A particle in a convex octagon

The vertices are A(1, 0), B(3, 0), C(9, 1), D(8, 6), E(7, 8), F(3, 8), G(1, 7) and H(0, 1). Bound the lowest eigenvalue λ of the continuum −∇² with hard walls.

Bounds are rounded outwards (lower ones down, upper ones up), and mean energies are rounded up. Gaps and errors come from the printed bounds.

Each side has a linear function d that vanishes on it, and a point's distance from it is d/|∇d|.

side | function | length | value at (4, 4) | length/distance
AB | d₁ = y | 2 | 4 | 1/2
BC | d₂ = 6y + 3 − x | √37 | 23 | 37/23
CD | d₃ = 46 − 5x − y | √26 | 22 | 13/11
DE | d₄ = 22 − 2x − y | √5 | 10 | 1/2
EF | d₅ = 8 − y | 4 | 4 | 1
FG | d₆ = x + 13 − 2y | √5 | 9 | 5/9
GH | d₇ = 6x + 1 − y | √37 | 21 | 37/21
HA | d₈ = x + y − 1 | √2 | 7 | 2/7

The area is S = 58, the perimeter P = 29.151, and the last column adds up to Q = 7.3937. As 6d₂ + 35d₅ + d₇ = 299, the inradius is R ≤ 299/(6√37 + 35 + √37) ≤ 3.855. With j = 2.4048255… the first zero of J₀, the classical inequalities for convex regions give:

name | inequality | bound
Hersch | λ ≥ (π/2R)² | 0.1660
Makai | λ ≥ (πP/4S)² | 0.1558
Faber–Krahn | λ ≥ πj²/S | 0.3132
Pólya–Szegő | λ ≤ j²Q/2S | 0.3687
Pólya | λ ≤ (πP/2S)² | 0.6233

Next, |∇ψ|² = (1/10)(∂xψ − 3∂yψ)² + (1/10)(3∂xψ + ∂yψ)². The longest chords in these directions are (48/19)×(1, −3) (between F and (105/19, 8/19)) and (45/16)×(3, 1) (between H and (135/16, 61/16)). On a chord t×v, the squared derivative along v costs at least π²/t², so λ ≥ π²(361/23040 + 128/10125) ≥ 0.2794.

Barta's bound is the infimum of −∇²φ/φ for a positive φ. With φ = d₁^0.1 d₂^0.9 d₃ d₅^0.8 d₆^0.2 d₇^0.8 d₈^0.4 that ratio is

0.09/d₁² + 3.33/d₂² + 0.16/d₅² + 0.8/d₆² + 5.92/d₇² + 0.48/d₈² − 1.08/(d₁d₂) + 0.2/(d₁d₃) + 0.16/(d₁d₅) + 0.08/(d₁d₆) + 0.16/(d₁d₇) − 0.08/(d₁d₈) + 1.8/(d₂d₃) + 8.64/(d₂d₅) + 4.68/(d₂d₆) + 17.28/(d₂d₇) − 3.6/(d₂d₈) − 1.6/(d₃d₅) + 1.2/(d₃d₆) + 46.4/(d₃d₇) + 4.8/(d₃d₈) − 0.64/(d₅d₆) − 1.28/(d₅d₇) + 0.64/(d₅d₈) − 2.56/(d₆d₇) + 0.16/(d₆d₈) − 3.2/(d₇d₈).

Exact Bernstein coefficients on 17 triangles show it to be at least 0.265. At (4.3, 4.2), where d = (4.2, 23.9, 20.3, 9.2, 3.8, 8.9, 22.6, 7.5), it is 0.2659. This bound is below Faber–Krahn's.

Crouzeix–Raviart elements prove λ₂ ≥ 0.797, so Temple's bound is mean − variance/(0.797 − mean). The trial states are d₁d₂d₃d₄d₅d₆d₇d₈ times a polynomial. The mean energy and variance below belong to the polynomial that is best for Temple, and Rayleigh's upper bound has its own.

degree | terms | mean | variance | Temple | Rayleigh | gap/Rayleigh | time
0 | 1 | 0.3742 | 0.1016 | 0.1338 | 0.3742 | 64% | 10 ms
1 | 3 | 0.3884 | 0.0982 | 0.1480 | 0.3740 | 60% | 20 ms
2 | 6 | 0.3783 | 0.0939 | 0.1540 | 0.3480 | 56% | 20 ms
4 | 15 | 0.37035 | 0.0819 | 0.1783 | 0.3394 | 47% | 30 ms
6 | 28 | 0.3609 | 0.06899 | 0.2027 | 0.3363 | 40% | 60 ms
8 | 45 | 0.3556 | 0.05873 | 0.2225 | 0.3351 | 34% | 90 ms

Lehmann–Goerisch with 1181 quintic finite-element functions gives 0.3337695 ≤ λ ≤ 0.3337697. Measured from the latter, Temple's error at degree 8 is about 84 times Rayleigh's. At B, with 170.5°, ψ grows as r^1.06, but these polynomials as r².